A ladder of bounds on the lowest ¹A₁, ³B₂ and ³A₁ levels of two electrons on charges 3/2, 3/2, 3/2 and 1 (square, R = 1.5 bohr)

Two electrons move in the continuum around fixed point charges: X(1), X(2), X(3) and X(4) go round a square of side R, where R = 1.5. In atomic units Ĥ = h₁ + h₂ + 1/r₁₂, with h = −∇²/2 − (3/2)/r_X(1) − (3/2)/r_X(2) − (3/2)/r_X(3) − 1/r_X(4). Energies omit the Coulomb energy among the centres, 2·(3/2)/1.5 + 2·(9/4)/1.5 + (3/2)/2.121 + (9/4)/2.121 ≈ 6.768. The point group is C2v, with X(1) at (0, 1.06, −0.10), X(2) at (0, 0, 0.96), X(3) at (0, −1.06, −0.10) and X(4) at (0, 0, −1.16). In each of the sectors ¹A₁ (totally symmetric), ³B₂ (transforming like y) and ³A₁, the levels are E₀ ≤ E₁ ≤ …, with each multiplet counted once. Enclose E₀.

Bounds are rounded outwards (lower ones and ρ down, upper ones up). Percentage gaps come from the printed numbers.

The simplest bound unites the centres. With the hydrogen-like g_A = −∇²/2 − 5.5/r_A, h = (3/11)g_X(1) + (3/11)g_X(2) + (3/11)g_X(3) + (2/11)g_X(4), so dropping the repulsion and filling each g's shells gives at least −30.25 for singlets (1s²) and −18.90625 for triplets (1s 2s). The states of h below −0.7 are counted by the eigenvalues above 1 of its Birman–Schwinger kernel. Expanding that in 1540 Sturmians, with a bound on the rest, shows that eigenvalue number 30 is at most 0.971, so there are only 29: 12×a₁ + 7×b₂ + 7×b₁ + 3×a₂. Gaussian orbitals |i⟩ approximate those, and 5×a₁ + 3×b₂ + a₂ + b₁ more allow for correlation. Bounds on their residuals prove h ≥ Σ eᵢ|i⟩⟨i| − 0.7(1 − P), where P projects on all 39. These are the main ones used below, with their radius about the centre of charge, their mean inverse distance from each kind of centre (which shows where they sit) and their e:

orbital | √⟨r²⟩ | ⟨1/r_X(1)⟩ | ⟨1/r_X(2)⟩ | ⟨1/r_X(4)⟩ | e
1a₁ | 1.13 | 0.94 | 1.10 | 0.74 | −4.024
1b₂ | 1.40 | 1.15 | 0.66 | 0.64 | −3.156
2a₁ | 1.42 | 0.70 | 1.21 | 0.90 | −2.962
3a₁ | 1.7 | 0.82 | 0.67 | 0.94 | −2.124
4a₁ | 2.4 | 0.52 | 0.56 | 0.50 | −1.810
2b₂ | 2.2 | 0.56 | 0.58 | 0.52 | −1.658
5a₁ | 2.4 | 0.48 | 0.52 | 0.48 | −1.486
3b₂ | 3.0 | 0.49 | 0.38 | 0.39 | −1.418

¹A₁ has 17·18/2 (a₁⊗a₁) + 10·11/2 (b₂⊗b₂) + 8·9/2 (b₁⊗b₁) + 4·5/2 (a₂⊗a₂) = 254 configurations. ³B₂ has 17·10 (a₁⊗b₂) + 8·4 (b₁⊗a₂) = 202 configurations. ³A₁ has 17·16/2 (a₁⊗a₁) + 10·9/2 (b₂⊗b₂) + 8·7/2 (b₁⊗b₁) + 4·3/2 (a₂⊗a₂) = 215 configurations. Without repulsion a configuration has its bare energy, the sum of its e. A state with an electron outside P is only known to lie above −4.024 − 0.7 = −4.724, a ceiling on every bound from these orbitals. Bazley's projection restores part of the repulsion: by Cauchy–Schwarz, 1/r₁₂ is at least the operator that is (Q r₁₂ Q)⁻¹ on a set Q of configurations and 0 elsewhere, so that replacement lowers every level.

Alone in Q, a configuration is lifted by 1/⟨r₁₂⟩, which is less than its true ⟨1/r₁₂⟩, while the others stay at their bare energies. The lowest few are:

sector | configuration | bare | ⟨r₁₂⟩ | bare + 1/⟨r₁₂⟩ | ⟨1/r₁₂⟩
¹A₁ | (1a₁)² | −4.024 − 4.024 = −8.048 | 1.447 | −7.36 | 0.892
¹A₁ | 1a₁ 2a₁ | −4.024 − 2.962 = −6.986 | 1.404 | −6.27 | 0.951
¹A₁ | (1b₂)² | −3.156 − 3.156 = −6.312 | 1.767 | −5.75 | 0.823
¹A₁ | 1a₁ 3a₁ | −4.024 − 2.124 = −6.148 | 1.906 | −5.62 | 0.722
³B₂ | 1a₁ 1b₂ | −4.024 − 3.156 = −7.180 | 1.973 | −6.67 | 0.572
³B₂ | 1b₂ 2a₁ | −3.156 − 2.962 = −6.118 | 1.929 | −5.60 | 0.591
³B₂ | 1a₁ 2b₂ | −4.024 − 1.658 = −5.682 | 2.288 | −5.24 | 0.512
³B₂ | 1a₁ 3b₂ | −4.024 − 1.418 = −5.442 | 3.020 | −5.11 | 0.391
³A₁ | 1a₁ 2a₁ | −4.024 − 2.962 = −6.986 | 1.930 | −6.47 | 0.588
³A₁ | 1a₁ 3a₁ | −4.024 − 2.124 = −6.148 | 1.977 | −5.64 | 0.582
³A₁ | 1a₁ 4a₁ | −4.024 − 1.810 = −5.834 | 2.453 | −5.43 | 0.476
³A₁ | 1a₁ 5a₁ | −4.024 − 1.486 = −5.510 | 2.464 | −5.10 | 0.473

With Q made of all configurations of the lowest orbitals (47 s in all), each sector's first two levels are bounded as follows:

orbitals | size of Q in ¹A₁ | E₀ ≥ | E₁ ≥ | size of Q in ³B₂ | E₀ ≥ | E₁ ≥ | size of Q in ³A₁ | E₀ ≥ | E₁ ≥
1 | 1 | −7.357 | −6.986 | 0 | −7.180 | −6.118 | 0 | −6.986 | −6.148
2 | 2 | −7.339 | −6.986 | 1 | −6.674 | −6.118 | 0 | −6.986 | −6.148
3 | 4 | −7.324 | −6.267 | 2 | −6.673 | −5.682 | 1 | −6.468 | −6.148
4 | 5 | −7.320 | −6.267 | 2 | −6.673 | −5.682 | 1 | −6.468 | −6.148
6 | 12 | −7.300 | −6.251 | 4 | −6.657 | −5.682 | 6 | −6.454 | −5.636
9 | 20 | −7.299 | −6.241 | 11 | −6.653 | −5.588 | 11 | −6.450 | −5.636
13 | 34 | −7.294 | −6.224 | 21 | −6.649 | −5.578 | 21 | −6.444 | −5.635
29 | 140 | −7.287 | −6.214 | 105 | −6.644 | −5.572 | 111 | −6.439 | −5.622
34 | 199 | −7.273 | −6.203 | 156 | −6.637 | −5.563 | 165 | −6.430 | −5.601
39 | 254 | −7.265 | −6.179 | 202 | −6.630 | −5.553 | 215 | −6.423 | −5.600

For a normalized ψ of K symmetrized correlated Gaussians, λ = ⟨Ĥ⟩ is an upper bound and r = (Ĥ − λ)ψ is the residual. If λ < ρ ≤ E₁, then (Ĥ − E₀)(Ĥ − ρ) ≥ 0, which gives Temple's E₀ ≥ λ − ‖r‖²/(ρ − λ). Even with half its kinetic energy, h is certified to stay above −5.2. So with T the electrons' kinetic energy and any s > 0, Ĥ + c ≥ (T + s)/2 for c = 10.4 + s/2. Dividing the product by Ĥ + c discounts the residual's short wavelengths, and gives the weighted bound E₀ ≥ λ − μ(ρ + c)/(ρ − λ) for a certified μ ≥ 2⟨r|(T + s)⁻¹|r⟩. Both norms are rounded up far enough to cover the rounding of λ.

¹A₁ has ρ = −6.179, s = 2 and c = 11.4:

K | λ | ‖r‖² | μ | Temple's bound | weighted bound | seconds
4 | −7.159 | 3.14 | 0.152 | −10.37 | −7.969 | 0.3
8 | −7.204 | 2.09 | 0.0565 | −9.25 | −7.492 | 0.6
16 | −7.2269 | 1.27 | 0.0155 | −8.44 | −7.3042 | 1.5
32 | −7.2323 | 0.646 | 0.00380 | −7.846 | −7.2512 | 3.2
64 | −7.23357 | 0.320 | 0.000564 | −7.538 | −7.23637 | 9.2
128 | −7.233764 | 0.140 | 6.88×10⁻⁵ | −7.367 | −7.234105 | 28
256 | −7.2337868 | 0.0539 | 9.44×10⁻⁶ | −7.2849 | −7.2338336 | 99

In the last row ρ − λ = 1.0547868, so the weighted bound subtracts 9.44×10⁻⁶·5.221/1.0547868 ≤ 0.0000468.

³B₂ has ρ = −5.553, s = 2 and c = 11.4:

K | λ | ‖r‖² | μ | Temple's bound | weighted bound | seconds
4 | −6.567 | 2.59 | 0.0899 | −9.13 | −7.086 | 0.3
8 | −6.601 | 2.06 | 0.0365 | −8.57 | −6.805 | 0.6
16 | −6.6141 | 1.34 | 0.0109 | −7.88 | −6.6742 | 1.3
32 | −6.6182 | 0.574 | 0.00209 | −7.158 | −6.6297 | 3.3
64 | −6.61892 | 0.243 | 0.000288 | −6.847 | −6.62050 | 8.9
128 | −6.619018 | 0.134 | 3.97×10⁻⁵ | −6.745 | −6.619236 | 28
256 | −6.6190311 | 0.0431 | 5.13×10⁻⁶ | −6.6595 | −6.6190593 | 110

In the last row ρ − λ = 1.0660311, so the weighted bound subtracts 5.13×10⁻⁶·5.847/1.0660311 ≤ 0.0000282.

³A₁ has ρ = −5.6, s = 2 and c = 11.4:

K | λ | ‖r‖² | μ | Temple's bound | weighted bound | seconds
4 | −6.317 | 3.12 | 0.160 | −10.67 | −7.612 | 0.3
8 | −6.383 | 2.15 | 0.0584 | −9.13 | −6.816 | 0.5
16 | −6.404 | 1.42 | 0.0194 | −8.18 | −6.544 | 1.4
32 | −6.4106 | 0.846 | 0.00456 | −7.46 | −6.4433 | 3.0
64 | −6.41230 | 0.362 | 0.000692 | −6.858 | −6.41725 | 8.3
128 | −6.412545 | 0.167 | 9.01×10⁻⁵ | −6.619 | −6.413189 | 27
256 | −6.4125752 | 0.0575 | 1.28×10⁻⁵ | −6.4834 | −6.4126666 | 97

In the last row ρ − λ = 0.8125752, so the weighted bound subtracts 1.28×10⁻⁵·5.8/0.8125752 ≤ 0.0000914.

Here are the lower bounds together. In brackets is each one's gap to the best upper bound, relative to the ionization energy (the ion's ground energy, from a separate trial function, less this level's upper bound: −4.021 + 7.233 = 3.212 for ¹A₁, −4.021 + 6.619 = 2.598 for ³B₂, −4.021 + 6.412 = 2.391 for ³A₁).

method | ¹A₁ | ³B₂ | ³A₁
united centres | −30.25 (717%) | −18.907 (473%) | −18.907 (523%)
bare | −8.048 (25%) | −7.180 (22%) | −6.986 (24%)
Bazley, one configuration | −7.357 (3.8%) | −6.674 (2.1%) | −6.468 (2.3%)
Bazley, 39 orbitals | −7.265 (0.97%) | −6.630 (0.42%) | −6.423 (0.44%)
Temple | −7.2849 (1.6%) | −6.6595 (1.6%) | −6.4834 (3.0%)
weighted | −7.2338336 (0.0015%) | −6.6190593 (0.0011%) | −6.4126666 (0.0038%)
E₀ ∈ | [−7.2338336, −7.2337868] | [−6.6190593, −6.6190311] | [−6.4126666, −6.4125752]

³B₂ − ¹A₁ is in [0.6147275, 0.6148025], and the first row whose bound on ³B₂ proves that order is "bare". ³A₁ − ¹A₁ is in [0.8211202, 0.8212584], and the first row whose bound on ³A₁ proves that order is "bare". Adding at least 6.767 for the centres puts ¹A₁ above −0.467, at least 1.783 above separated centres with one 1s electron on a charge 3/2 and one 1s electron on another charge 3/2 (−9/8 − 9/8 = −2.25). Adding at least 6.767 for the centres puts ³B₂ above 0.147, at least 2.397 above separated centres with one 1s electron on a charge 3/2 and one 1s electron on another charge 3/2. The lowest triplet is ³B₂, as the same methods give ³A₁ ≥ −6.4126666, ³B₁ ≥ −5.713 and ³A₂ ≥ −5.100. The last trial functions have these means, which are not bounds (Σ runs over the electrons, and equivalent centres are averaged):

state | kinetic energy | r₁₂ | 1/r₁₂ | Σ1/r_X(1) | Σ1/r_X(2) | Σ1/r_X(4)
¹A₁ | 2.236 | 1.67 | 0.737 | 1.873 | 2.065 | 1.491
³B₂ | 2.996 | 2.08 | 0.538 | 2.082 | 1.699 | 1.358
³A₁ | 2.839 | 2.05 | 0.551 | 1.596 | 2.243 | 1.649